A Peierls distortion of the infinite-U Hubbard model on the trimerized chain at n = 5/6

Spin-½ electrons move on an infinite one-dimensional lattice with sites A, B, C, D, E and F in each cell, and the operators c are projected so that no site is doubly occupied. Each cell's bonds, with the far end's cell offset in brackets, are of two types:
  α (in trimers): A–B, B–C, D–E, E–F, with t = 1
  β (between trimers): C–D, F–A(1), with t = 0.8
Each site has two bonds.

  H = −Σ_bonds t T_ij,

with T_ij = Σ_σ (c†_iσ c_jσ + h.c.) and n_i = n_i↑ + n_i↓. There are n = 5/6 electrons per site, or 5 per cell, and e is the ground-state energy per site. A static distortion multiplies t by 1 + u on C–D, and by 1 − u on F–A(1), at an elastic cost Ku² per site, with |u| ≤ 1. For which K does the minimum of Φ = e(u) + Ku² provably lie at u ≠ 0, and where?

Bounds on e, Φ and |u| are rounded outwards (lower ones down, upper ones up), and the limits on K down; a tiny safety margin can shift even round values. Gaps come from the printed numbers.

Lower bounds come from Anderson's argument. In a symmetry-averaged state equivalent terms have equal means, so one cell of H − μ Σ n_i has the same mean as any cluster operator h with the same total coefficient for each type of term. That mean is at least the lowest level of h over all particle numbers. The equivalent sites are A ~ C ~ D ~ F and B ~ E. At u ≠ 0 only the symmetries that keep the distortion count, so some types split. The coefficients are optimized on the sites C0 D0 E0 F0 A1, and then on B0 C0 D0 E0 F0 A1 B1 C1 D1 E1, there with T_ij and S_i·S_j allowed on further pairs (S_i the spin at i), in 12 s a point. Sites are named by position, so B1 is site B of cell 1. Upper bounds are from matrix-product states of bond dimension up to 56. The gap between the two is given relative to the energy 0.2978 that the undistorted trial state gains over uncorrelated sites, filled at random. These have energy 0.

At u = 0, with sites numbered from 1 as listed, the coefficients on five sites, at μ = 1.87, round to
  h = −4(T_23 + T_34)/2 − 1.6(T_12 + T_45)/2 − 1.6(n_1 + n_5)/2 − 5.88(n_2 + n_4)/2 − 3.74 n_3.
With 0, 1, 2, … electrons the lowest levels are about 0.00, −6.25, −9.45, −10.69, −11.220, −11.220. The proved minimum gives e ≥ [−11.2201 + 1.87 × 5]/6 ≥ −0.3117.

At u = 0.5, the coefficients on five sites, at μ = 1.96, round to
  h = −2 T_34 − 2 T_23 − 1.2 T_12 − 0.4 T_45 − 3.52 n_4 − 0.4 n_5 − 3.92 n_3 − 1.2 n_1 − 2.72 n_2.
The levels are about 0.00, −6.45, −9.92, −11.39, −11.759, −11.760. The proved minimum gives e ≥ [−11.7601 + 1.96 × 5]/6 ≥ −0.3267. A separate certificate, not shown, has less rounded coefficients, and its own minimum over all particle numbers gives −0.3266.

The table's other lower bounds, including all those on 10 sites, come from separate certificates that are not shown. Unless stated otherwise, what follows uses the better lower bound in each row.
u | lower bound, 5 sites | lower bound, 10 sites | upper bound | gap
0 | −0.3117 | −0.3015 | −0.2978 | 1.2%
0.1 | −0.3123 | −0.3024 | – | –
0.2 | −0.3142 | −0.3052 | −0.3030 | 0.74%
0.3 | −0.3172 | −0.3094 | −0.3080 | 0.47%
0.4 | −0.3214 | −0.3150 | −0.3141 | 0.30%
0.5 | −0.3266 | −0.3215 | −0.3209 | 0.20%
0.6 | −0.3326 | −0.3288 | −0.3285 | 0.10%
0.8 | −0.3469 | −0.3453 | −0.3451 | 0.067%
1 | −0.3636 | −0.3636 | – | –

The lattice distorts if some trial state has Φ below the lower bound at u = 0:
  u = 0.2: (−0.3015 + 0.3030)/0.2² proves it for K < 0.037
  u = 0.3: (−0.3015 + 0.3080)/0.3² proves it for K < 0.072
  u = 0.4: (−0.3015 + 0.3141)/0.4² proves it for K < 0.078
  u = 0.5: (−0.3015 + 0.3209)/0.5² proves it for K < 0.077
  u = 0.6: (−0.3015 + 0.3285)/0.6² proves it for K < 0.075
  u = 0.8: (−0.3015 + 0.3451)/0.8² proves it for K < 0.068
So u ≠ 0 for every K < 0.078. The bound from five sites would reach K < 0.052. If the trial energy at u = 0 were exact, the limit would be 0.130.

A symmetry reverses u, and e is concave in u since H is linear in it. So between grid points e lies above the chords of the lower bounds. At K = 0.063 the best trial state has Φ ≤ −0.3285 + 0.063 × 0.6² ≤ −0.3058.
range of u | slope of the chord | Φ is at least | verdict
0 to 0.1 | −0.009 | −0.3019 | excluded
0.1 to 0.2 | −0.028 | −0.3027 | excluded
0.2 to 0.3 | −0.042 | −0.3038 | excluded
0.3 to 0.4 | −0.056 | −0.3050 | excluded
0.4 to 0.5 | −0.065 | −0.30575 | excluded
0.5 to 0.6 | −0.073 | −0.3062 | possible
0.6 to 0.8 | −0.0825 | −0.3064 | possible
0.8 to 1 | −0.0915 | −0.3050 | excluded
Solving for the crossings, and rounding outwards, leaves 0.5 ≤ |u| ≤ 0.75.

At K = 0.043, u = 0.8 gives Φ ≤ −0.3175, which leaves 0.78 ≤ |u| ≤ 1. At K = 0.1, u = 0.2 gives Φ ≤ −0.2990, which leaves |u| ≤ 0.4. At K = 0.4, u = 0 gives Φ ≤ −0.2978, which leaves |u| ≤ 0.12.